Bound states of a waveguide dead end with one lead

· · ↑
· A B
C D ·
E · ·

A to E are unit squares. The arrow continues its row or column to infinity. With hard walls, bound the eigenvalues λₙ of −∇² below the continuum.

Bounds are rounded outwards (lower ones down, upper ones up). Gaps and binding energies come from the printed numbers.

The lead is 1 wide, so the continuum's edge is π² = 9.869604. Cutting off the lead and separating these pieces, with Neumann conditions on all sides that aren't entirely wall, can only lower any level that lies below the edge:

piece | size | hard on | levels/π²
AB, CD | 2×1 | left, right | (1/2)² + 0 = 1/4; too high: 1 + 0 = 1
E | 1×1 | left, right, bottom | too high: 1 + (1/2)² = 5/4

With two values below 1, at most two levels lie there. Hard walls around AD give 5/4, too high to show binding.

Cut each lead off. A hard wall at the cut raises the levels. A Robin wall with the coefficient κ = √(t − ε), where t is that lead's threshold, can only lower any level that lies below the energy ε. With ε at the edge, finite elements (Lehmann–Goerisch from below, Ritz from above) bracket the count:

lead kept, in widths | Robin levels ≥ | hard levels ≤ | count | time
0 | 7.467, 9.013, 11.86 | 8.224, 10.44 | 1 to 2 | 0.4 s
1/2 | 7.886, 9.220, 11.49 | 8.041, 9.746, 12.46 | 2 | 0.4 s
3/2 | 7.960, 9.335, 10.73 | 7.971, 9.444, 11.64 | 2 | 0.4 s

Putting ε at each level gives the lower bounds below, and trial tails that decay at the rate κ give the upper ones. Binding is the edge minus the upper bound.

n | κ | lower | upper | binding/edge | gap/binding
1 | 1.379 | 7.96562 | 7.96588 | 19.3% | 0.014%
2 | 0.6984 | 9.38144 | 9.38164 | 4.94% | 0.041%

So exactly two levels lie below the edge. The maps give the trial probabilities in percent (uncertified), with the sign of ψ, or ± where both signs matter.

n = 1, with 4% in the lead:
 · 31 17
16 30  ·
 2  ·  ·

n = 2, with 21% in the lead:
  ·  −7 −27
+27 +11   ·
 +7   ·   ·